Building a superpotential for the log-cosh potential, one function at a time

In the continuum in three dimensions, H = −∇² + V(r) (ħ = 1, mass ½), with V(r) = 20 ln(cosh(r)). Bound the lowest level E with ℓ = 0 and with ℓ = 1 by factorizing H. Errors are relative to the kinetic energy.

Bounds are rounded outwards (lower ones down, upper ones up). Errors come from the printed numbers, unless stated otherwise.

For ℓ = 0 and any φ(r), let A = d/dr − 1/r + φ. On reduced radial functions H = A†A + L, where L = V + φ′ + 2φ/r − φ², so E ≥ inf L (Barta), as A†A ≥ 0. If the solution of Au = 0 has a finite norm and energy, it gives the upper bound ⟨L⟩. Maximizing inf L is a convex problem. Of 32 candidate terms, each step adds the one that does best and can be rounded and proved in interval arithmetic, with near ties going to the shorter formula. A few of the others, picked by rank, are compared with it, using unrounded and uncertified optima. The tables give each step's bounds, L at a few radii, and the time to round and prove the lower bound. Errors are measured from the middle of the node count's interval.

1. Alone, r/√(4 + r²) leaves an error of 3.3%. Using r/(4 + r²) instead would make it 3.3 times as large, and using r e^(−0.25r²) instead would make it 3.9 times as large. With φ = 6r/√(4 + r²), L = 20 ln(cosh(r)) + 18/√(4 + r²) − 36r²/(4 + r²) − 6r²/(4 + r²)^(3/2) ≥ 8.8, tightest at r ≈ 0.69. Here u = r exp(−6√(4 + r²)).
2. Adding r e^(−0.25r²) removes 94% of the error. That gain would be 95% as large with r/(4 + r²), under 1% with e^(−r) and under 1% with a constant. With φ = 8.06r/√(4 + r²) − 1.046r e^(−0.25r²), L = 20 ln(cosh(r)) + 24.18/√(4 + r²) − 64.9636r²/(4 + r²) − 8.06r²/(4 + r²)^(3/2) − 3.138e^(−0.25r²) + 0.523r²e^(−0.25r²) + 16.86152r²e^(−0.25r²)/√(4 + r²) − 1.094116r²e^(−0.5r²) ≥ 8.9319, tightest at r ≈ 0.64. Here u = r exp(−8.06√(4 + r²) − 2.092e^(−0.25r²)).
3. Adding r e^(−r²) removes 98% of the error. That gain would be 99% as large with r/(4 + r²), under 1% with e^(−r) and under 1% with a constant. With φ = 7.946r/√(4 + r²) − 0.96058r e^(−0.25r²) − 0.03253r e^(−r²), φ′ = 31.784/(4 + r²)^(3/2) + 0.48029(r² − 2)e^(−0.25r²) + 0.03253(2r² − 1)e^(−r²) and L ≥ 8.93966, tightest at r ≈ 0, 0.58 and 1.2.

A validated node count gives 8.93984326 < E < 8.93984327, with a kinetic energy near 4.23.
step | lower | error | upper | error | L(0.1) | L(0.37) | L(0.64) | L(0.97) | L(2) | time
1 | 8.8 | 3.3% | 8.9479 | 0.19% | 8.99 | 8.90 | 8.81 | 8.95 | 13.80 | 40 ms
2 | 8.9319 | 0.19% | 8.9398475 | 0.00010% | 8.9509 | 8.9398 | 8.9320 | 8.9459 | 8.9376 | 90 ms
3 | 8.93966 | 0.0043% | 8.93984372 | 0.000011% | 8.93967 | 8.93969 | 8.93967 | 8.93977 | 9.058 | 0.2 s

Refitting without one term multiplies the final unrounded error by 1100 (r/√(4 + r²)), 210 (r e^(−0.25r²)) and 45 (r e^(−r²)). At step 2 the dual optimum (uncertified), the lowest-energy distribution that these terms can't rule out, puts probabilities 0.973 and 0.027 at r ≈ 0.667 and 1.92. Its ⟨r⟩ ≈ 0.701 and ⟨V⟩ ≈ 4.72 compare with the true 0.671 and 4.71.

For ℓ = 1, L = V + φ′ + 4φ/r − φ².

1. Alone, r/√(4 + r²) leaves an error of 3.4%. Using r/(4 + r²) instead would make it 3.2 times as large, and using r e^(−0.25r²) instead would make it 4.1 times as large. With φ = 6r/√(4 + r²), L = 20 ln(cosh(r)) + 30/√(4 + r²) − 36r²/(4 + r²) − 6r²/(4 + r²)^(3/2) ≥ 14.34, tightest at r ≈ 0.94. Here u = r² exp(−6√(4 + r²)).
2. Adding r e^(−0.25r²) removes 97% of the error. That gain would be 90% as large with r/(4 + r²). With φ = 7.91r/√(4 + r²) − 1.031r e^(−0.25r²), L = 20 ln(cosh(r)) + 39.55/√(4 + r²) − 62.5681r²/(4 + r²) − 7.91r²/(4 + r²)^(3/2) − 5.155e^(−0.25r²) + 0.5155r²e^(−0.25r²) + 16.31042r²e^(−0.25r²)/√(4 + r²) − 1.062961r²e^(−0.5r²) ≥ 14.5622, tightest at r ≈ 0.87. Here u = r² exp(−7.91√(4 + r²) − 2.062e^(−0.25r²)).
3. Adding r e^(−r²) removes 90% of the error. That gain would be 97% as large with r/(4 + r²). With φ = 7.82r/√(4 + r²) − 0.9644r e^(−0.25r²) − 0.0314r e^(−r²), φ′ = 31.28/(4 + r²)^(3/2) + 0.4822(r² − 2)e^(−0.25r²) + 0.0314(2r² − 1)e^(−r²) and L ≥ 14.56947, tightest at r ≈ 0.73 and 1.3.

A validated node count gives 14.57025117 < E < 14.57025119, with a kinetic energy near 6.75.
step | lower | error | upper | error | L(0.3) | L(0.6) | L(0.89) | L(1.2) | L(2) | time
1 | 14.34 | 3.4% | 14.584 | 0.20% | 14.86 | 14.56 | 14.35 | 14.53 | 18.05 | 20 ms
2 | 14.5622 | 0.12% | 14.5702537 | 0.000037% | 14.6035 | 14.5735 | 14.5624 | 14.5727 | 14.5731 | 80 ms
3 | 14.56947 | 0.012% | 14.5702545 | 0.000049% | 14.57048 | 14.56960 | 14.56962 | 14.56974 | 14.6576 | 0.2 s

At step 3 the dual optimum (uncertified), the lowest-energy distribution that these terms can't rule out, puts probabilities 0.67 and 0.33 at r ≈ 0.716 and 1.33. Its ⟨r⟩ ≈ 0.919 and ⟨V⟩ ≈ 7.83 compare with the true 0.914 and 7.82.

These factorizations alone put the excitation energy between 5.62962 and 5.63060.